14 particles with the Coulomb repulsion 1/r in a periodic 2D cell

14 identical classical particles lie in a periodic cell of area 14, which is a square. They and their images interact by v(r) = 1/r, in a uniform neutralizing background. Enclose e₀, the least value of the energy per particle e.

Bounds, including those on the frustration, are rounded outwards (lower ones down, upper ones up) after allowing for numerical error, which can move even a round value. Gaps come from the printed bounds.

The edges are 3.742, 3.742, and the wave exp(2πik·x) with indices (n₁ n₂) has k² = q/14, where q = n₁² + n₂². Take Ewald's split v = s + w with s = erfc(√π r)/r, and let a hat denote the Fourier transform. Then e = b + ½ Σ s(r) + ½ Σ m ŵ(k). The first sum is over a particle's partners and images, averaged over particles, and the second over k ≠ 0, with m = |Σ exp(2πik·x)|²/196. The constant is b = [−ŝ(0) − w(0)]/2 = −2. Both sums are nonnegative, so e₀ ≥ −2.0001.

A Bravais lattice fits if its reciprocal basis has integer indices with determinant ±14. The best found are:
basis | q | first three r (partners) | ½ Σ s | ½ Σ m ŵ | e, at most
(3 −2) (1 4) | 13, 17 | 0.964 (2), 1.102 (2), 1.195 (2) | 0.02382 | 0.02382 | −1.9523
(1 3) (4 −2) | 10, 20 | 0.845 (2), 1.195 (2), 1.363 (2) | 0.04322 | 0.04322 | −1.9135
(2 −2) (3 4) | 8, 25 | 0.756 (2), 1.336 (2), 1.439 (2) | 0.078 | 0.078 | −1.844
(1 2) (6 −2) | 5, 40 | 0.598 (2), 1.195 (2), 1.69 (2) | 0.227 | 0.227 | −1.546
None of 304 numerical descents beats the first.

Following Delsarte and Yudin, move a function g(x) = Σ g_k cos(2πk·x)/14 from the first sum to the second. Both stay nonnegative if g lies below s summed over images and g_k ≥ −ŵ(k), and the bound rises by [g₀ − g(0)]/2. Linear programs find g, and Taylor bounds on boxes prove the inequality. Gaps are relative to the 0.0477 between b and the upper bound. Unused waves have g_k = 0, so their ½ Σ m ŵ is dropped, which is listed for the best trial on the same scale. The relaxed (dual) optimum can give an unused wave an impossible m ≤ −0.002, and the first with k² < 5.5 is named.
q up to | waves | lower bound | gap | dropped | violated | seconds
4 | 12 | −1.9958 | 91% | 50% | m(2 1) = −0.28 | 0.08
9 | 28 | −1.9824 | 63% | 50% | m(3 1) = −0.17 | 0.2
13 | 44 | −1.9767 | 51% | 16% | m(4 2) = −0.15 | 0.1
29 | 96 | −1.9589 | 14% | under 0.1% | m(4 4) = −0.025 | 0.2
45 | 144 | −1.9585 | 13% | under 0.1% | m(8 1) = −0.057 | 0.2
68 | 220 | −1.9585 | 13% | under 0.1% | m(7 5) = −0.073 | 0.09
So −1.9585 ≤ e₀ ≤ −1.9523.

Some waves of the best certificate, with m averaged over those related by symmetry (uncertified; 0 means zero within the solvers' tolerance):
indices | number | q | k | ŵ | ŵ + g_k | m, relaxed | m, trial
(1 0) | 4 | 1 | 0.267 | 1.88 | 1.88 | 0 | 0
(1 1) | 4 | 2 | 0.378 | 0.909 | 0.892 | 0 | 0
(2 0) | 4 | 4 | 0.535 | 0.337 | 0.308 | 0 | 0
(2 1) | 8 | 5 | 0.598 | 0.224 | 0.193 | 0 | 0
(2 2) | 4 | 8 | 0.756 | 0.0769 | 0.0446 | 0 | 0
(3 0) | 4 | 9 | 0.802 | 0.0554 | 0.0276 | 0 | 0
(3 1) | 8 | 10 | 0.845 | 0.0404 | 0.0136 | 0 | 0
(3 2) | 8 | 13 | 0.964 | 0.0163 | 0 | 0.13 | 0.25
(4 0) | 4 | 16 | 1.069 | 0.00689 | 0 | 0.099 | 0
(4 1) | 8 | 17 | 1.102 | 0.00521 | 0 | 0.40 | 0.25
(3 3) | 4 | 18 | 1.134 | 0.00395 | 0 | 0.38 | 0
(4 2) | 8 | 20 | 1.195 | 0.00229 | 0.00034 | 0 | 0.25
Over all waves, and from unrounded values, the trial's ½ Σ (ŵ + g_k) m is 7% of the gap, with 6% from (4 2), and its pairs' s − g is the rest.

The infinite triangular crystal has e = −1.96052. This cell provably frustrates it, by between 0.0020 and 0.0083 per particle.